Two equal rooms joined by three doors

The hard box 0 < x < 8, 0 < y < 7 has a thin hard wall at x = 4, open for 0 < y < 1, 2 < y < 4 and 6 < y < 7. Bound the lowest levels of the continuum −∇².

Bounds, including those on the lowest level's shift, are rounded outwards (lower ones down, upper ones up). Gaps and the shift come from the printed numbers.

Without the wall, the first levels are 113π²/3136 = 0.3556 and 65π²/784 = 0.81827. With the doors shut, the first is 65π²/784 = 0.81827. At energy E, the mode sin qy with q = mπ/7 has κ = √(q² − E), and with unit value at the wall and zero at both ends, its slope drops there by D = 2κ coth 4κ.

Weinstein's method lowers the levels by relaxing ψ = 0 on the wall to the single condition ∫gψ dy = 0. Take g = 4 on (1, 1.25), 3 on (1.25, 1.75), 10 on (1.75, 2), 12 on (4, 4.25), 3 on (4.25, 5.75) and 2 on (5.75, 6), so that G = ∫g sin qy dy = [4 cos(q) − cos(5q/4) + 7 cos(7q/4) − 10 cos(2q) + 12 cos(4q) − 9 cos(17q/4) − cos(23q/4) − 2 cos(6q)]/q. At E = 0.668:

m | κ | D | G | G²/D ≤
1 | 0.68307i | −3.149 | 9.855 | −30.84
2 | 0.37106 | 0.8225 | −1.304 | 2.07
3 | 1.070 | 2.141 | 3.904 | 7.12
4 | 1.5984 | 3.197 | 4.618 | 6.68
5 | 2.090 | 4.180 | −3.714 | 3.30
6 | 2.566 | 5.132 | −4.702 | 4.31
7 | 3.0334 | 6.067 | −1.723 | 0.49
8 | 3.496 | 6.992 | 1.350 | 0.27
9 | 3.9556 | 7.911 | −1.577 | 0.32
10 | 4.413 | 8.826 | 1.272 | 0.19

The later terms add at most 6.08, for a total of at most −0.01. A negative total means that the constraint removes the one level below E, so λ₁ ≥ 0.668. From above, let ψ solve −∇²ψ = Eψ in each room. Across the doors it is piecewise linear, with 0 at the ends and 1 at 0.5, 5 at 2.5, 6 at 3, 6 at 3.5 and 1 at 6.5. Its transform is F = [4 sin(q/2) − 2 sin(q) − 10 sin(2q) + 8 sin(5q/2) + 2 sin(3q) + 12 sin(7q/2) − 12 sin(4q) − 2 sin(6q) + 4 sin(13q/2)]/q². At E = 0.696:

m | κ | D | F | F²D ≤
1 | 0.70326i | −4.126 | 8.3645 | −288.6
2 | 0.33118 | 0.7631 | 3.202 | 7.9
3 | 1.0568 | 2.1145 | −5.0820 | 54.7
4 | 1.5896 | 3.179 | −4.470 | 63.6
5 | 2.083 | 4.166 | 3.277 | 44.8
6 | 2.5603 | 5.121 | 3.439 | 60.6
7 | 3.029 | 6.058 | 0.405 | 1.0
8 | 3.492 | 6.984 | −1.396 | 13.7
9 | 3.952 | 7.904 | 0.732 | 4.3
10 | 4.410 | 8.820 | −0.059 | 0.1

The later terms add at most 36.8, for a total of at most −1.1. This has the sign of ∫|∇ψ|² − Eψ², so λ₁ ≤ 0.696. With several functions of each kind the sums become matrices, whose negative eigenvalues count the levels. The first row below starts afresh, with a constant g on each piece of wall and a single hat function in each door, and later rows subdivide these, most finely near the wall's tips. Levels that the first row already fixes to within 0.05% are left out.

functions g, ψ | λ₁ | λ₃ | λ₅ | λ₁'s gap/shift | time
2, 3 | 0.629 to 0.714 | 1.350 to 1.393 | 1.80 to 2.12 | 60% | 0.1 s
10, 9 | 0.670 to 0.686 | 1.366 to 1.376 | 1.987 to 2.029 | 11% | 0.2 s
18, 19 | 0.6754 to 0.6796 | 1.369 to 1.372 | 2.003 to 2.015 | 3.0% | 0.3 s
38, 43 | 0.67724 to 0.67760 | 1.370 to 1.371 | 2.007 to 2.009 | 0.26% | 0.6 s

The shift of λ₁ from the shut room is 0.1406 to 0.1411, and the table divides by the first. This shift is also the splitting from the lowest odd state, since that ignores the doors.